Coupled CH₃ tops in 2-iodopropane

In 2-iodopropane (SMILES CC(C)I), top 1 is a CH₃ on C and top 2 a CH₃ on C. Let φᵢ be top i's angle from the potential's minimum, right-handed about the bond that points out to it. With pᵢ = −i∂/∂φᵢ, yᵢ = 1 − cos 3φᵢ and sᵢ = sin 3φᵢ, the model on the torus is, in cm⁻¹,

H = 5.36p₁² + 5.36p₂² + 752y₁ + 752y₂ + 66y₁y₂ − 78s₁s₂.

The potential was fitted to MP2/def2-TZVP energies of relaxed structures (rms error 10 cm⁻¹), and the kinetic terms come from the moments of inertia; the rounded numbers define H. Each pᵢ is conserved modulo 3. Let E(σ₁,σ₂) be the lowest level with pᵢ ≡ σᵢ, and bound E(0,0), E(1,0), E(1,1) and E(1,−1) well enough to order them. All claims are about this model, not about experiment.

Bounds, including derived ones and the separated tops' levels, are rounded outwards (lower ones down, upper ones up), unless marked ≈. The percentage comes from the printed numbers.

First separate the tops, using 66y₁y₂ ≥ 0 and −78s₁s₂ ≥ −39(s₁² + s₂²). Then H ≥ h₁ + h₂, with h₁ = 5.36p₁² + 752y₁ − 39s₁² and h₂ the same for top 2. Plane waves with a bounded tail give their two lowest levels from below: h₁ has 125.392 and 371.57 for σ = 0, and 125.392 and 371.57 for σ = ±1. The sum of the two tops' lowest levels bounds a sector's lowest level. The smaller sum with one top excited, β, bounds its next level.

In every sector the separable bound is 250.784, and β = 496.962.

Against the upper bound E(0,0) ≤ 263.425709 found below, this is 12.6 too low (4.8% of E(0,0), in 300 ms), whereas the product state closest to the last Ritz vector below gives E(0,0) ≤ 263.71, 0.28 higher. Switching on one coupling at a time (uncertified), 66y₁y₂ moves the level by 0.53 and leaves a slack of 0.53; −78s₁s₂ moves the level by −0.29 and leaves a slack of 12.

In waves with pᵢ = σᵢ + 3kᵢ, the diagonal is the kinetic energy plus 1570, and the elements for a step in (p₁, p₂) are −409 for ±(3, 0), −409 for ±(0, 3), 36 for ±(3, 3) and −3 for ±(3, −3). Keep |kᵢ| ≤ M. The Ritz vector's mean and variance, evaluated exactly, go into Temple's inequality with β. In the table it first beats the separable bound at M = 4, where it is 263.729 − 503.63/(496.962 − 263.729) ≈ 261.57 for E(0,0). Differences between sectors are taken before the levels' bounds are rounded.

M | E(0,0) | E(1,0) − E(0,0) | E(1,1) − E(1,−1) | time
1 | [−35465, 493] | no bound | no bound | 6 ms
2 | [135, 304] | [−173, 172] | [−182, 182] | 20 ms
3 | [244, 269] | [−26, 25] | [−29, 29] | 30 ms
4 | [261.5, 263.8] | [−2.5, 2.3] | [−3.0, 3.0] | 50 ms
5 | [263.33, 263.44] | [−0.14, 0.11] | [−0.18, 0.18] | 70 ms
6 | [263.4230, 263.4260] | [−0.0041, 0.0031] | [−0.006, 0.006] | 100 ms
7 | [263.425663, 263.425713] | [−8×10⁻⁵, 6×10⁻⁵] | [−0.00011, 0.00011] | 100 ms
8 | [263.425708, 263.425710] | [−0.4×10⁻⁶, 1.1×10⁻⁶] | [−1.3×10⁻⁶, 1.3×10⁻⁶] | 200 ms
9 | [263.425708, 263.425709] | [5.38×10⁻⁷, 5.50×10⁻⁷] | [−1.1×10⁻⁸, 1.1×10⁻⁸] | 200 ms
10 | [263.425708, 263.425709] | [5.4576×10⁻⁷, 5.4582×10⁻⁷] | [−6×10⁻¹¹, 6×10⁻¹¹] | 300 ms
11 | [263.425708, 263.425709] | [5.4579×10⁻⁷, 5.4580×10⁻⁷] | [−2.2×10⁻¹³, 2.2×10⁻¹³] | 300 ms
12 | [263.425708, 263.425709] | [5.4579×10⁻⁷, 5.4580×10⁻⁷] | [−1.2×10⁻¹⁵, 0.1×10⁻¹⁵] | 500 ms
13 | [263.425708, 263.425709] | [5.4579×10⁻⁷, 5.4580×10⁻⁷] | [−5.127×10⁻¹⁶, −5.102×10⁻¹⁶] | 600 ms

The sign of E(1,0) − E(0,0) is fixed at M = 9 and the sign of E(1,1) − E(1,−1) is fixed at M = 13. The last row's bounds also put E(1,1) − E(1,0) in [5.4579×10⁻⁷, 5.4580×10⁻⁷], so the order in 2-iodopropane is E(0,0) < E(1,0) < E(1,1) < E(1,−1). The splitting E(1,0) − E(0,0) is 16.362 to 16.363 kHz. For independent tops the splittings would add; here the mean of E(1,±1) departs from that by an amount in [2.43×10⁻¹⁵, 2.45×10⁻¹⁵].

Gaps and ratios use the printed bounds unless stated. Intermediate decimals and uncertified values are each rounded from full precision. The conclusions use the row M = 13.